Handy–Bessis bounds for a superconducting island with Josephson energy −15 cos φ + 5 cos 2φ − 1.2 cos 3φ

A superconducting island has H = 4n² + V in units of its charging energy e²/2C, with V = −15 cos φ + 5 cos 2φ − 1.2 cos 3φ. The phase φ has period 2π, and n = −i d/dφ counts Cooper pairs, with no cut-off. V has a local minimum of −11.2 at φ = 0; a local maximum of 21.2 at φ = π. Bound the lowest level, E₀.

Bounds, including derived ones, are rounded outwards (lower ones down, upper ones up). Widths come from the printed numbers.

The lowest state has no node, so cₜ = ∫ψ cos tφ dφ are the moments of a positive measure. For a test function h, (H − E)h = R with
  R = −4h″ + (−15 cos φ + 5 cos 2φ − 1.2 cos 3φ − E)h.
At E = E₀, ∫Rψ dφ = 0. Taking h = cos tφ gives
  −0.6cₜ₊₃ + 2.5cₜ₊₂ − 7.5cₜ₊₁ + [4t² − E]cₜ − 7.5cₜ₋₁ + 2.5cₜ₋₂ − 0.6cₜ₋₃ = 0
With c₀ = 1, in terms of E, c₁ and c₂,
  c₃ = (−5E − 75c₁ + 25c₂)/6
  c₄ = (−450 − 125E − 1485c₁ − 60Ec₁ + 139c₂)/36
  c₅ = (−10350 − 875E − 6291c₁ − 1500Ec₁ − 2015c₂ − 360Ec₂)/216
  c₆ = (−57546 − 30425E + 1800E² − 455625c₁ + 16500Ec₁ + 194875c₂ − 18000Ec₂)/1296
  c₇ = (−7149150 − 3003875E + 90000E² − 41566851c₁ + 239700Ec₁ + 21600E²c₁ + 8608585c₂ − 338040Ec₂)/7776

Their Toeplitz matrix must be positive. Where that fails, some h has R > 0, which the integral above forbids at E₀. At E = −10,
  h = 2 + cos φ
  h″ = −cos φ
  R = 12.5 − 13.5 cos φ + 1.9 cos 2φ + 0.1 cos 3φ − 0.6 cos 4φ
R is positive, with minimum 0.40 at φ = 0. As h > 0 too, the local energy E + R/h exceeds E, and E₀ > −10 (Barta).
At E = −8.035,
  h = 802 + 903 cos φ + 136 cos 2φ − 6.2 cos 3φ + 2.4 cos 4φ + cos 5φ
  h″ = −903 cos φ − 544 cos 2φ + 55.8 cos 3φ − 38.4 cos 4φ − 25 cos 5φ
  R = 15.29 − 23.435 cos φ + 16.36 cos 2φ − 13.417 cos 3φ + 10.084 cos 4φ − 7.065 cos 5φ + 2.22 cos 6φ + 1.06 cos 7φ − 0.6 cos 8φ
R is positive, with minimum 0.50 at φ = 0. Also h > 0, so E₀ > −8.035.
At E = −7.8,
  h = −1530 − 1800 cos φ − 300 cos 2φ + cos 3φ
  h″ = 1800 cos φ + 1200 cos 2φ − 9 cos 3φ
  R = 815.4 − 357.5 cos φ − 217.5 cos 2φ − 370.2 cos 3φ + 322.5 cos 4φ + 182.5 cos 5φ − 0.6 cos 6φ
R is positive, with minimum 78 at φ ≈ ±0.511. Here h < 0, so the local energy E + R/h is below E, and E₀ < −7.8.
At E = −8.029,
  h = −788 − 890 cos φ − 134 cos 2φ + 6 cos 3φ − 2.3 cos 4φ − cos 5φ
  h″ = 890 cos φ + 536 cos 2φ − 54 cos 3φ + 36.8 cos 4φ + 25 cos 5φ
  R = 9.548 − 9.03 cos φ − 1.036 cos 2φ + 4.524 cos 3φ − 4.1667 cos 4φ + 4.621 cos 5φ − 1.85 cos 6φ − 1.12 cos 7φ + 0.6 cos 8φ
R is positive, with minimum 0.65 at φ ≈ ±0.812. Here h < 0, so the local energy E + R/h is below E, and E₀ < −8.029.
The table has the best bounds found as more moments are used, each with an exactly checked h. Diagonalization guides the search for E. The interval's width is relative to the first excitation energy, E₁ − E₀ ≈ 6.77.

moments up to | largest parity block | E₀ | width | seconds
harmonic 4 | 3 | [−9.4, −4.9] | 0.66 | 0.03
harmonic 6 | 4 | [−8.19, −7.88] | 0.046 | 0.02
harmonic 8 | 5 | [−8.0337, −8.0309] | 4.1×10⁻⁴ | 0.03
harmonic 10 | 6 | [−8.03263, −8.03206] | 8.4×10⁻⁵ | 0.05
harmonic 12 | 7 | [−8.0323433, −8.0323370] | 9.3×10⁻⁷ | 0.06
harmonic 14 | 8 | [−8.03234024, −8.03234016] | 1.2×10⁻⁸ | 0.08

E₀ is concave in the coefficient of cos φ in V, with slope ⟨cos φ⟩. The same method gives E₀ ≥ −8.4792891 at −15.6 and E₀ ≥ −7.5902728 at −14.4. The chords to E₀ ≤ −8.03234016 at −15 put ⟨cos φ⟩ in [0.7367, 0.7450], and diagonalization gives 0.7409.

Let E* be the lowest level for V = −15 cos φ + 2.5 cos 2φ − 1.2 cos 3φ. With test functions h,
  R = −4h″ + (−15 cos φ + 2.5 cos 2φ − 1.2 cos 3φ − E)h
  −0.6cₜ₊₃ + 1.25cₜ₊₂ − 7.5cₜ₊₁ + [4t² − E]cₜ − 7.5cₜ₋₁ + 1.25cₜ₋₂ − 0.6cₜ₋₃ = 0
  c₃ = (−10E − 150c₁ + 25c₂)/12
  c₄ = (−1800 − 250E − 2490c₁ − 240Ec₁ − 1319c₂)/144
  c₅ = (−41400 + 11750E + 184422c₁ − 6000Ec₁ − 31895c₂ − 2880Ec₂)/1728
At E = −9.4,
  h = 19 + 20 cos φ + 5 cos 2φ + cos 3φ
  h″ = −20 cos φ − 20 cos 2φ − 9 cos 3φ
  R = 34.25 − 31.25 cos φ + 5 cos 2φ + 10.1 cos 3φ − 13.25 cos 4φ − 1.75 cos 5φ − 0.6 cos 6φ
R is positive, with minimum 2.5 at φ = 0. Also h > 0, so E* > −9.4.
At E = −8.4,
  h = −14 − 20 cos φ − 5 cos 2φ − cos 3φ
  h″ = 20 cos φ + 20 cos 2φ + 9 cos 3φ
  R = 26.75 − 23.75 cos φ + 12.5 cos 2φ − 15.1 cos 3φ + 13.25 cos 4φ + 1.75 cos 5φ + 0.6 cos 6φ
R is positive, with minimum 3.1 at φ ≈ ±0.606. Here h changes sign at φ ≈ ±2.45. Kept only where h < 0, so that hR < 0, the test function is a trial state of energy below E, so E* < −8.4.
Moments up to harmonic 14 put E* in [−8.90614279, −8.90614264], and E* − E₀ in [−0.87380263, −0.87380240].